Ising tree of five spins with a uniform cavity mode

With Pauli matrices X, Y, Z, and no cut-off on the quanta, whose energy is the unit,
H = h + a†a + gV(a + a†), g = 0.4,
h = 0.5(X₁ + X₂ + X₃ + X₄ + X₅) − 0.5(Z₁Z₂ + Z₂Z₃ + Z₃Z₄ + Z₃Z₅),
V = Z₁ + Z₂ + Z₃ + Z₄ + Z₅.
Enclose the lowest energy E.

Bounds are rounded outwards (lower ones down, upper ones up). Gaps come from the printed numbers.

h has the lowest level −3.024. With |A|² = A†A, dropping |a + gV|² leaves h − 0.16V² ≥ −6.318, where
V² = 5 + 2(Z₁Z₂ + Z₁Z₃ + Z₁Z₄ + Z₁Z₅ + Z₂Z₃ + Z₂Z₄ + Z₂Z₅ + Z₃Z₄ + Z₃Z₅ + Z₄Z₅).
The bound ignores the commutators
C = [h, V] = −i(Y₁ + Y₂ + Y₃ + Y₄ + Y₅),
D = [V, C] = −2(X₁ + X₂ + X₃ + X₄ + X₅),
C†C = 5 + 2(Y₁Y₂ + Y₁Y₃ + Y₁Y₄ + Y₁Y₅ + Y₂Y₃ + Y₂Y₄ + Y₂Y₅ + Y₃Y₄ + Y₃Y₅ + Y₄Y₅).

Eigenstates have ⟨[H, Va]⟩ = ⟨(C − V)a − gV²⟩ = 0. Adding cg times this and its adjoint turns the square into |a + g(1 − c)V − gcC|², and leaves h − g²[(1 + c²)V² − c(1 − c)D + c²C†C]. Its lowest level, a lower bound on E for any c, is at least −6.311 at c = 0.02, −6.310 at 0.03, −6.309 at 0.05, −6.326 at 0.1 and −6.369 at 0.15 (near the best of eleven values tried, 20 ms in all). For c = 0.05 the operator is
h − 0.1604V² + 0.0076D − 0.0004C†C = −0.804 + 0.4848(X₁ + X₂ + X₃ + X₄ + X₅) − 0.0008(Y₁Y₂ + Y₁Y₃ + Y₁Y₄ + Y₁Y₅ + Y₂Y₃ + Y₂Y₄ + Y₂Y₅ + Y₃Y₄ + Y₃Y₅ + Y₄Y₅) − 0.8208(Z₁Z₂ + Z₂Z₃ + Z₃Z₄ + Z₃Z₅) − 0.3208(Z₁Z₃ + Z₁Z₄ + Z₁Z₅ + Z₂Z₄ + Z₂Z₅ + Z₄Z₅).

The adiabatic bound works with the coordinate q = (a + a†)/2 instead. The zero-point energy of an oscillator of frequency κ gives a†a ≥ (1 − κ²)q² − (1 − κ)/2, and what is left can be minimized at each q. The lowest level of h + 0.8qV is concave in q, so it lies above its chords, and its slope is at most 4 in size. At q = 0, ±0.4, …, ±2.4 it is at least −3.024, −4.202, −5.654, −7.166, −8.708, −10.265, −11.833. With κ = 0.05 the worst piece is −2.48 − 3.8925q + 0.9975q² − 0.475, at q ≈ 1.951, so E ≥ −6.753. A finer and wider grid gives −6.752 at κ = 0.05, and a coherent state at q = 2 gives E ≤ −6.264.

Ritz gives −4.144 with 1 quantum, −4.894 with 2, −5.721 with 4, −6.223 with 8 and −6.2742531 with 16. From below, E ≥ x if every 32×32 pivot Fₙ = h + n − x − (n + 1)g²VFₙ₊₁⁻¹V is positive, where a completed square shows Fₙ ≥ n/2 for large n. With that and Ritz at 34 quanta, E is in [−6.2742605, −6.2742604] (90 ms). Relative to the shift from h's level (≈ 3.25) the gaps are 1.3% (square), 1.1% (commutator) and 15% (adiabatic).

uncertified means | h | V² | D | C†C
lowest level at c = 0 | −2.53 | 23.64 | 2.61 | 4.36
at c = 0.05 | −2.52 | 23.73 | 2.51 | 4.42
Ritz state, with ⟨a†a⟩ ≈ 3.8 | −2.46 | 23.99 | 2.19 | 4.95

As g varies, with the lower bounds on the left:
g | square | commutator (c) | adiabatic (κ) | E | coherent state
0.1 | −3.165 | −3.159 (0.15) | −3.337 (0.6) | [−3.138, −3.137] | −3.060
0.2 | −3.673 | −3.661 (0.1) | −3.996 (0.25) | [−3.607, −3.606] | −3.567
0.3 | −4.707 | −4.697 (0.05) | −5.106 (0.1) | [−4.649, −4.648] | −4.634
0.4 | −6.318 | −6.309 (0.05) | −6.752 (0.05) | [−6.275, −6.274] | −6.264
0.6 | −11.173 | −11.168 (0.02) | −11.641 (0.05) | [−11.146, −11.145] | −11.142
0.8 | −18.107 | −18.103 (0.01) | −18.588 (0) | [−18.089, −18.088] | −18.086